The saturation field of a Heisenberg magnet on an infinite decorated chain of three sites per cell

Site i has spin sᵢ and spin vector Sᵢ (ħ = 1). H is the sum of h over all shifts of the site numbers by multiples of 3. When −BΣᵢ Sᵢᶻ is added, the fully polarized state is a ground state exactly when B ≥ B*. Enclose B* for
  (a) h = S₁·S₂ + S₁·S₃ + S₁·S₄ + S₃·S₆, with all spins 1
  (b) h = S₁·S₂ + S₁·S₃ + S₁·S₄ + S₃·S₆, with all spins 1/2
  (c) h = 4S₁·S₂ + S₁·S₃ + 4S₁·S₄ + S₃·S₆, with all spins 1
  (d) h = S₁·S₂ + 3S₁·S₃ + 2S₁·S₄ + S₃·S₆, with all spins 1

Bounds are rounded outwards (lower ones down, upper ones up). Percentages come from the rounded numbers as printed.

(a) Put nᵢ = sᵢ − Sᵢᶻ ≥ 0 and let J be the couplings. Counted from the polarized state, the energy is Σ Jnᵢnⱼ + Σ (B − Σⱼ Jsⱼ)nᵢ plus the transverse exchange. With |A|² = A†A, that exchange is the cross part of W/2, where
  W = (1/4)|S₁⁺ + 4S₂⁺|² + (5/16)|S₁⁺ + 2S₃⁺|² + (1/16)|2S₁⁺ + 3S₃⁺|² + |S₁⁺ + S₄⁺|² + |S₃⁺ + S₆⁺|² + translates.
The rest of W is Σ κᵢSᵢ⁻Sᵢ⁺, and Sᵢ⁻Sᵢ⁺ = nᵢ(2sᵢ + 1 − nᵢ) ≤ 2sᵢnᵢ. Both W and Σ Jnᵢnⱼ are nonnegative and can be dropped. So no number of flips lowers the energy once B ≥ Σⱼ Jsⱼ + κᵢsᵢ at every site:
site | Σⱼ Jsⱼ | κᵢ | field
1 | 4 | 1/4 + 5/16 + 1/4 + 1 + 1 = 45/16 | 109/16
2 | 1 | 4 | 5
3 | 3 | 5/4 + 9/16 + 1 + 1 = 61/16 | 109/16
So B* ≤ 109/16.

One magnon, made by Σ uᵢSᵢ⁻, lowers the energy if B < Σ Jsᵢsⱼ(uᵢ − uⱼ)²/Σ sᵢuᵢ². With u = (5, −1, −3), changing sign from cell to cell,
  B* ≥ [2·6² + 8² + 10²]/[5² + 1² + 3²] = 236/35 ≥ 6.7428.

Hence 6.7428 ≤ B* ≤ 6.8125, a gap of 1.0% of the lower bound.

(b) Now
  W = (1/4)|S₁⁺ + 4S₂⁺|² + (5/16)|S₁⁺ + 2S₃⁺|² + (1/16)|2S₁⁺ + 3S₃⁺|² + |S₁⁺ + S₄⁺|² + |S₃⁺ + S₆⁺|² + translates.
It is enough that B reach these fields:
site | Σⱼ Jsⱼ | κᵢ | field
1 | 2 | 1/4 + 5/16 + 1/4 + 1 + 1 = 45/16 | 109/32
2 | 1/2 | 4 | 5/2
3 | 3/2 | 5/4 + 9/16 + 1 + 1 = 61/16 | 109/32
So B* ≤ 109/32.

With u = (5, −1, −3), changing sign from cell to cell,
  B* ≥ [(1/2)·6² + (1/4)·8² + (1/4)·10²]/[(1/2)·5² + (1/2)·1² + (1/2)·3²] = 118/35 ≥ 3.3714.

Hence 3.3714 ≤ B* ≤ 3.4063, a gap of 1.0% of the lower bound.

(c) Now
  W = |S₁⁺ + 4S₂⁺|² + (1/4)|S₁⁺ + 4S₃⁺|² + 4|S₁⁺ + S₄⁺|² + |S₃⁺ + S₆⁺|² + translates.
It is enough that B reach these fields:
site | Σⱼ Jsⱼ | κᵢ | field
1 | 13 | 1 + 1/4 + 4 + 4 = 37/4 | 89/4
2 | 4 | 16 | 20
3 | 3 | 4 + 1 + 1 = 6 | 9
So B* ≤ 89/4.

With u = (4, −1, 0), changing sign from cell to cell,
  B* ≥ [4·5² + 4² + 4·8²]/[4² + 1²] = 372/17 ≥ 21.8823.

Hence 21.8823 ≤ B* ≤ 22.25, a gap of 1.7% of the lower bound.

(d) Now
  W = (1/4)|S₁⁺ + 4S₂⁺|² + (33/28)|S₁⁺ + 2S₃⁺|² + (3/14)|S₁⁺ + 3S₃⁺|² + 2|S₁⁺ + S₄⁺|² + |S₃⁺ + S₆⁺|² + translates.
It is enough that B reach these fields:
site | Σⱼ Jsⱼ | κᵢ | field
1 | 8 | 1/4 + 33/28 + 3/14 + 2 + 2 = 79/14 | 191/14
2 | 1 | 4 | 5
3 | 5 | 33/7 + 27/14 + 1 + 1 = 121/14 | 191/14
So B* ≤ 191/14.

With u = (8, −1, −4), changing sign from cell to cell,
  B* ≥ [9² + 3·12² + 2·16² + 8²]/[8² + 1² + 4²] = 121/9 ≥ 13.4444.

Hence 13.4444 ≤ B* ≤ 13.6429, a gap of 1.5% of the lower bound.